The order of the levels of a Coulomb potential with an exponential core

In the continuum in three dimensions, H = −½∇² + V(r) in atomic units, with V(r) = −1/r + 0.5e^(−0.5r). A level's label starts with its number of radial nodes plus ℓ + 1. In what order do the lowest levels come, and how short a proof does each step have?

Bounds are rounded outwards (lower ones down, upper ones up), and each staircase's heights away from the curve that it bounds, sometimes with an extra margin. Gaps between levels come from the printed numbers.

At a fixed energy ε, w = √r times the radial function obeys w″ = Qw in the variable ln r, with Q = (ℓ + ½)² + 2r²(V − ε). By Sturm's theorem its zeros count the sector's levels below ε, and raising Q can only remove zeros. So a staircase above Q can prove that one level is below ε, and a staircase below Q that the next is above. The table lists consecutive levels from a validated integration, with the running number of states, not counting spin. It then gives the gap to the next level, between the middles of their intervals and relative to the lower one's binding energy, a separating ε, and the fewest steps found for the two staircases, with at most 60 each and round radii.

level | E between | states | gap | ε | steps
1s | −0.2612 and −0.2611 | 1 | 66% | −0.14 | 5 + 4
2s | −0.08753 and −0.08752 | 2 | 7.1% | −0.083 | 46 + 41
2p | −0.08135 and −0.08134 | 5 | 40% | −0.059 | 5 + 3
3d | −0.04873 and −0.04872 | 10 | 8.3% | −0.0475 | 34 + 48
3s | −0.04468 and −0.04467 | 11 | 3.7% | – | none found
3p | −0.04301 and −0.04300 | 14 | 29% | −0.034 | 9 + 4
4f | −0.03045 and −0.03044 | 21 | 7.0% | −0.0294 | 21 + 34
4d | −0.02831 and −0.02830 | 26 | 5.9% | – | none found
4s | −0.02663 and −0.02662 | 27 | – | – | –

Three of these pairs of staircases are written out below. On a step of height ±k², let a be k times its length in ln r. Then y = w′/w becomes k(y + k tanh a)/(k + y tanh a) for +k², and k(y − k tan a)/(k + y tan a) for −k². A finite first step starts w at y = k, and the last step adds a zero if it's entered with y < −k. A wall is an infinitely high step, which starts w at zero or ends the count. Each row gives the radius where a step ends, its height (proved in interval arithmetic), a, the new y and the zeros so far. The proof itself uses unrounded a and y.

For 1s < −0.14, Q = 0.25 − 2r + 0.28r² + r²e^(−0.5r), and a staircase above Q must give at least one zero:
r | height | a | y | zeros
0.35 | 0.26 | – | 0.5099 | 0
0.88 | −0.31 | 0.5133 | 0.1293 | 0
4.8 | −0.79 | 1.508 | −4.224 | 0
9.6 | 7.62 | 1.913 | 3.401 | 1
∞ | wall | – | – | 1

For 2s > −0.14, Q = 0.25 − 2r + 0.28r² + r²e^(−0.5r), and a staircase below Q must give at most one zero:
r | height | a | y | zeros
0.105 | 0.05 | – | 0.2236 | 0
0.43 | −0.41 | 0.9027 | −0.4075 | 0
8 | −1.23 | 3.242 | −0.5395 | 1
∞ | 3.34 | – | k ≈ 1.828 | 1

For 2p < −0.059, Q = 2.25 − 2r + 0.118r² + r²e^(−0.5r), and a staircase above Q must give at least one zero:
r | height | a | y | zeros
3.4 | 2.26 | – | 1.503 | 0
5.8 | −1.07 | 0.5525 | 0.4566 | 0
13 | −3.52 | 1.514 | −6.168 | 0
21.5 | 13.81 | 1.870 | 4.504 | 1
∞ | wall | – | – | 1

For 3d > −0.059, Q = 6.25 − 2r + 0.118r² + r²e^(−0.5r), and a staircase below Q must give no zeros:
r | height | a | y | zeros
5 | 1.25 | – | 1.118 | 0
16 | −1.33 | 1.341 | −0.7417 | 0
∞ | 4.54 | – | k ≈ 2.131 | 0

For 3p < −0.034, Q = 2.25 − 2r + 0.068r² + r²e^(−0.5r), and a staircase above Q must give at least two zeros:
r | height | a | y | zeros
1.9 | 2.3 | – | 1.517 | 0
3.3 | 0.1 | 0.1746 | 0.8591 | 0
4.5 | −1.5 | 0.3799 | 0.2892 | 0
6 | −3.2 | 0.5146 | −0.6618 | 0
10.5 | −5.5 | 1.312 | 140.7 | 1
20 | −10.5 | 2.088 | −1.943 | 1
25.5 | −4.5 | 0.5154 | −6.536 | 1
39 | 27.7 | 2.236 | 6.509 | 2
∞ | wall | – | – | 2

For 4f > −0.034, Q = 12.25 − 2r + 0.068r² + r²e^(−0.5r), and a staircase below Q must give no zeros:
r | height | a | y | zeros
7.2 | 2.79 | – | 1.670 | 0
10 | −0.28 | 0.1738 | 1.015 | 0
25 | −2.33 | 1.399 | −1.610 | 0
∞ | 4.75 | – | k ≈ 2.179 | 0